A stack of four layers of electrons and holes

Fermions with the Coulomb interaction fill parallel planes, each with density 1/(πr_s²) and a neutralizing background in that plane, with no tunnelling. In Hartree units, we bound the ground-state energy per particle, ε, for d = 2, 4 and 10.

Layer | Height z | Charge | r_s | Flavours | Principal masses
1 | 0 | −1 | 3 | 1 | 2, 18
2 | d | −1 | 4 | 6 | 1, 9
3 | 2d | 1 | 5 | 2 | 1
4 | 3d | 1 | 6 | 2 | 1, 9

Bounds on ε are rounded outwards (lower ones down, upper ones up). Gaps and the trial's gain come from the printed numbers.

A layer with ν flavours has kinetic energy at least t = 1/(ν m r_s²), and its Fermi sea has the exchange energy −8/(3π√ν r_s), with m the masses' geometric mean and exchange reduced by the ellipse. From above, each layer is independently a sea, a polarized sea or a crystal (a polarized determinant of Gaussians on a triangular lattice). Let x be its share of the particles.

Layer | Share x | t | Exchange | Best state | Kinetic | Potential
1 | 400/869 | 0.01852 | −0.263 | crystal | 0.0534 | −0.3247
2 | 225/869 | 0.00347 | −0.0805 | crystal | 0.0498 | −0.2358
3 | 144/869 | 0.02000 | −0.120 | crystal | 0.0504 | −0.1833
4 | 100/869 | 0.00463 | −0.0930 | crystal | 0.0267 | −0.1624
So Σxt = 0.01327 and ε ≤ −0.210.

From below (Onsager, Lieb–Narnhofer), smear each charge of layer i, and its background, over a ball of radius Rᵢ, and let zᵢⱼ be the layers' distances. By Newton's theorem that can only lower repulsion, and leaves attraction alone if Rᵢ + Rⱼ ≤ zᵢⱼ. The smeared energy is positive, once the self-energies 3x/(5R) are added. A sheet's potential is −2πn|z|, so unsmearing the backgrounds costs xᵢ⟨|zᵢⱼ + h − h′| − zᵢⱼ⟩/r_s,j² for each ordered pair of layers, h and h′ being heights in their balls. Within a layer that's 18xR/(35r_s²). For hollow shells 3/5 and 18/35 become 1/2 and 2/3.

d = 2 | 1 | 2 | 3 | 4
R | 2.9 | 1.09 | 0.91 | 2.91
R/r_s | 0.97 | 0.27 | 0.18 | 0.49
self-energy | 0.09523 | 0.14252 | 0.10926 | 0.02373
own background | 0.07628 | 0.00907 | 0.00310 | 0.00478
Opposite charges about touch for 2–3 (1.09 + 0.91 ≤ 2) and 2–4 (1.09 + 2.91 ≤ 4). The overlap 1–2 (2.9 + 1.09 > 2) costs 0.00412 and 3–4 (0.91 + 2.91 > 2) costs 0.00058. So ε ≥ 0.01327 − 0.37074 − 0.09323 − 0.00470, which certifies −0.456.

d = 4 | 1 | 2 | 3 | 4
R | 3.21 | 2.14 | 1.86 | 5.34
R/r_s | 1.1 | 0.54 | 0.37 | 0.89
self-energy | 0.08604 | 0.07259 | 0.05345 | 0.01293
own background | 0.08443 | 0.01781 | 0.00634 | 0.00878
Opposite charges about touch for 2–3 (2.14 + 1.86 ≤ 4). The overlap 3–4 (1.86 + 5.34 > 4) costs 0.00075 and 1–2 (3.21 + 2.14 > 4) costs 0.00017. So ε ≥ 0.01327 − 0.22501 − 0.11736 − 0.00092, which certifies −0.331.

d = 10 | 1 | 2 | 3 | 4
R | 3.2 | 4.3 | 5.4 | 6.5
R/r_s | 1.1 | 1.1 | 1.1 | 1.1
self-energy | 0.08631 | 0.03613 | 0.01841 | 0.01062
own background | 0.08417 | 0.03579 | 0.01841 | 0.01069
Opposite charges about touch for 2–3 (4.3 + 5.4 ≤ 10). The overlap 3–4 costs less than 0.00001. So ε ≥ 0.01327 − 0.15147 − 0.14906 − 0.00001, which certifies −0.288.

ε ≥ | d = 2 | d = 4 | d = 10
equal shells | −0.539 (R = 1) | −0.340 (R = 2) | −0.308 (R = 3.1)
unequal shells | −0.424 | −0.325 | −0.300
unequal balls | −0.456 | −0.331 | −0.288
best gap/0.223, the trial's gain over Σxt | 96% | 52% | 35%